Bose–Hubbard model on the dice lattice at filling 3/4

Each site of the infinite dice lattice (a triangular array of A sites, with a B site in every triangle joined to its corners) holds any number of bosons, n = b†b. An A site (1/3 of all) has 6 neighbours, and a B site has 3 neighbours.
H = −Σ_⟨ij⟩ K_ij + Σ u_i, with K_ij = b_i†b_j + h.c. and u = 15n(n − 1), to which B sites add 20n.
Bound e, the lowest energy per site at mean density ⟨n⟩ = 3/4.

Bounds and percentage ranges are rounded outwards (lower ends down, upper ends up), and the tail's coefficients down. Gaps and other percentages come from the printed numbers.

Anderson's bound writes H as a sum of overlapping cluster Hamiltonians h, each at least its lowest level. A chemical potential handles the density: replacing u by v = u − 17.74n shifts e by −13.305. Each h conserves N = Σ n, so small N can be diagonalized (levels at or near the minimum are rounded down, to certified floors). For the tail of large N, h is bounded by a sum of one-site floors, since ±K_ij ≤ n_i + n_j.
A bond, from A to B, has h = −K₁₂ + (1/6)v₁ + (1/3)v₂. On |0, 2⟩, |1, 1⟩, |2, 0⟩ it is [863/75, −√2, 0; −√2, −661/300, −√2; 0, −√2, −137/150]. For N = 0…2 the lowest levels are 0, −3.209, −3.2101. For whole n the floor is 2.5n² − 6.4567n ≥ 2n − 6.9134 on A and 5n² − (787/150)n ≥ 2n − 337/150 on B, so h ≥ 2N − 9.1601, which is at least −3.1601 from N = 3 on. So e ≥ 13.305 + 2 × (−3.2101) ≥ 6.884.

For the star of bonds around an A site, let h be u − 19.77n at the centre, plus the mean of 2u − 39.54n − 6K over its 6 neighbours. For N = 0…8 the lowest levels are 0, −20.068, −21.249, −21.987, −22.3497, −22.3506, −21.959, −21.07, −15.173. For whole n the floor is 15n² − 40.77n ≥ 9n − 39.54 on the centre and 5n² − 5.9234n ≥ 9n − 9.9234 on each of 6 tips, so h ≥ 9N − 99.0804, which is at least −18.0804 from N = 9 on. The stars add up to H with u replaced by u − 19.77n, so e ≥ 14.8275 + 1/3 × (−22.3506) ≥ 7.377.

Trial states bound e from above. The best Gutzwiller product of one-site states that was found has probabilities P(0), P(1), … ≈ 0.018, 0.838, 0.142, 0.002, <0.001, … with |⟨b⟩| = 0.64 on A, and 0.442, 0.554, 0.004, <0.001, … with |⟨b⟩| = 0.56 on B. From its unrounded amplitudes, on-site energy 9.042 and hopping −1.439 give e ≤ 7.603. Products of clusters of 2 and 1 sites, holding 1/6 of the bonds, give 7.585. Those of 4 sites, holding 5/12 of the bonds, give 7.557.

In the table, a cluster's bonds first have equal weights within a class, each with its share of its ends. Then each u, n and bond gets its own weight. The chemical potential is optimized for every entry. Sectors up to the listed N (lower for a row's smaller clusters) are certified one by one, on symmetric states, which hold the lowest level by Perron–Frobenius. A double star is a bond and every bond that touches it. 'With all neighbours' adds every adjacent site, and all bonds among them. Gaps from the reweighted bounds to 7.557 are relative to T = 1.48, the size of the hopping energy in the cluster product.
clusters | sites | N ≤ | states in the largest sector | e ≥ (equal) | e ≥ (reweighted) | gap | seconds
bonds | 2 | 24 | 25 | 6.885 | 6.885 | 45% | 0.1
4-rings | 4 | 7 | 40 | 7.192 | 7.192 | 25% | 0.08
two 4-rings on one bond | 6 | 10 | 1547 | 7.237 | 7.253 | 21% | 0.9
stars | 7, 4 | 11 | 169 | 7.249 | 7.377 | 12% | 0.4
double stars | 9 | 17 | 23728 | 7.332 | 7.386 | 12% | 16
bonds with all neighbours | 9 | 17 | 151987 | 7.346 | 7.388 | 11% | 140

Once averaged over the lattice's symmetries, a state has the same ⟨n⟩, ⟨u⟩ and ⟨K⟩ throughout each class, and reweighting exploits that. The optimum of the equally weighted bonds with all neighbours has these uncertified averages:
part | averages | its best share of the class's u or K
α: 1 A site of degree 6 | ⟨n⟩ = 1.12, ⟨u⟩ = 4.40 | 0.94
β: 1 B site of degree 3 | ⟨n⟩ = 0.54, ⟨u⟩ = 10.99 | 0.22
γ: 3 B sites of degree 1 | ⟨n⟩ = 0.57, ⟨u⟩ = 11.52 | 0.43
δ: 2 B sites of degree 2 | ⟨n⟩ = 0.57, ⟨u⟩ = 11.48 | 0.35
ε: 2 A sites of degree 2 | ⟨n⟩ = 1.14, ⟨u⟩ = 4.73 | 0.06
1 bond α–β | ⟨K⟩ = 0.78 | 0.17
3 bonds α–γ | ⟨K⟩ = 0.85 | 0.44
2 bonds α–δ | ⟨K⟩ = 0.81 | 0.32
2 bonds β–ε | ⟨K⟩ = 0.89 | 0.04
2 bonds δ–ε | ⟨K⟩ = 0.96 | 0.03
After reweighting, ⟨u⟩ = 4.58 on A sites, ⟨u⟩ = 11.34 on B sites and ⟨K⟩ = 0.85 on bonds. Leaving the weights of n, of u or of the bonds unoptimized gives 7.360, 7.356 or 7.346. With all weights free, also making equivalent sites agree on every P(n) up to n = 4 adds nothing visible. At the reweighted optimum (7.388) the 9-site cluster has N = 6 and 7 with weights 0.25 and 0.75. Thus 7.388 ≤ e ≤ 7.557, and the Gutzwiller bound is too high by 3.1% to 15% of T.

With the hopping scaled by s, using reweighted stars:
s | e ≥ | Gutzwiller e ≤ | its largest |⟨b⟩|
1/4 | 8.267 | 8.290 | 0.49
1/2 | 8.075 | 8.154 | 0.51
3/4 | 7.771 | 7.923 | 0.54
5/4 | 6.910 | 7.209 | 0.73
3/2 | 6.392 | 6.758 | 0.79
2 | 5.242 | 5.731 | 0.87
As e is concave in s, the true hopping energy at s = 1 is at least (5.242 − 7.557)/1 = −2.315 and at most (7.557 − 8.075)/0.5 = −1.036.